Bottom of the lowest band, from local energies, in a base-centred monoclinic lattice with space group C2/m

A particle in the infinite continuum has H = −∇² + V, where

V = −0.6 C₁ − 0.6 C₂
C₁ = cos z
C₂ = cos x cos y

The coordinates are the phases bᵢ·r of the conventional cell's reciprocal basis, so ∇² = ∂x² + 0.5∂x∂z + 1.25∂y² + 1.5∂z², with energies in units of ħ²b₁²/2m. Reciprocal vectors G = (h, j, l) have integer entries with h + j even, and |G|² = h² + 0.5hl + 1.25j² + 1.5l². Bound the least energy E₀, which is measured from V's mean.

Bounds are rounded outwards (lower ones down, upper ones up). Percentages come from the printed numbers.

Term by term, V ≥ v = −(0.6×1 + 0.6×1) = −1.2. To improve on E₀ ≥ −1.2, write H = (∇ + ∇S)†·(∇ + ∇S) + ε, with S real and periodic. Here ε = V + ∇²S − |∇S|² is the local energy of exp(−S). The first term is nonnegative and annihilates exp(−S), so min ε ≤ E₀ ≤ max ε (Barta).

Build S from C₁ and C₂. Each symmetrized wave C below has −∇²C = tC, so its coefficient in ∇Cᵢ·∇Cⱼ is that in CᵢCⱼ times (tᵢ + tⱼ − t)/2.

wave | t | size at most
C₁ | 1.5 | 1
C₂ | 2.25 | 1
C₃ = cos(x − z) cos y | 3.25 | 1
C₄ = cos 2x | 4 | 1
C₅ = cos(x + z) cos y | 4.25 | 1
C₆ = cos 2y | 5 | 1
C₇ = cos 2z | 6 | 1
C₈ = cos 2x cos 2y | 9 | 1

C₁² = 1/2 + (1/2) C₇, so |∇C₁|² = 3/4 − (3/4) C₇
C₁C₂ = (1/2) C₃ + (1/2) C₅, so ∇C₁·∇C₂ = (1/8) C₃ − (1/8) C₅
C₂² = 1/4 + (1/4) C₄ + (1/4) C₆ + (1/4) C₈, so |∇C₂|² = 9/16 + (1/16) C₄ − (1/16) C₆ − (9/16) C₈

For S = s₁C₁ + s₂C₂, ε has mean −0.75 s₁² − 0.5625 s₂², and its terms include C₁ times −0.6 − 1.5 s₁ and C₂ times −0.6 − 2.25 s₂.

The coefficients −0.4 and −4/15 would make ∇²S cancel V. Tuned for a term-by-term estimate, S = −0.4 C₁ − 0.26 C₂ gives
ε = −0.158025 − 0.015 C₂ − 0.026 C₃ − 0.004225 C₄ + 0.026 C₅ + 0.004225 C₆ + 0.12 C₇ + 0.038025 C₈.
The waves add up to at most 0.2335 in size, so E₀ ≥ −0.392.

Tuned for the true minimum, S = −0.3 C₁ − 0.25 C₂ gives
ε = −0.10265625 − 0.15 C₁ − 0.0375 C₂ − 0.01875 C₃ − 0.00390625 C₄ + 0.01875 C₅ + 0.00390625 C₆ + 0.0675 C₇ + 0.03515625 C₈.
Subdivision proves −0.276 ≤ ε ≤ 0.19 everywhere.

Since min ε is concave in S, it can be maximized numerically, and then proved by subdivision. The listed waves join S in order of their terms' sizes in the last ε above. The shortfall is measured from the upper end of −0.152422 ≤ E₀ ≤ −0.152421, which Ritz's method and a Schur complement give in 672 fully symmetric functions (the ground state is positive, so it has that symmetry).

waves in S | rounded coefficients of C₁, C₂ | E₀ ≥ | relative shortfall | time
C₁ and C₂ | −0.30, −0.25 | −0.276 | 81% | 61 ms
+ C₇, C₈ | −0.36, −0.26 | −0.190 | 25% | 76 ms
+ C₃, C₄, C₅, C₆ | −0.37, −0.26 | −0.171 | 12% | 0.2 s
+ 8 more from the previous row's ε | −0.38, −0.26 | −0.1561 | 2.4% | 0.6 s
+ 16 more from the previous row's ε | −0.39, −0.27 | −0.15273 | 0.20% | 3.5 s

Add one wave to C₁ and C₂ and optimize again. C₃ with a rounded coefficient of −0.0056 gives E₀ ≥ −0.260 (removing 13% of the shortfall), C₄ with 0.0022 gives −0.268 (6.5%), C₅ with 0.0046 gives −0.260 (13%), C₆ with −0.0017 gives −0.268 (6.5%), C₇ with 0.014 gives −0.225 (41%) and C₈ with 0.0049 gives −0.239 (30%).

Second-order perturbation theory gives −0.6²×(1/2)/1.5 − 0.6²×(1/4)/2.25 ≈ −0.1600, which is provably too low, by about 5.0% of |E₀|.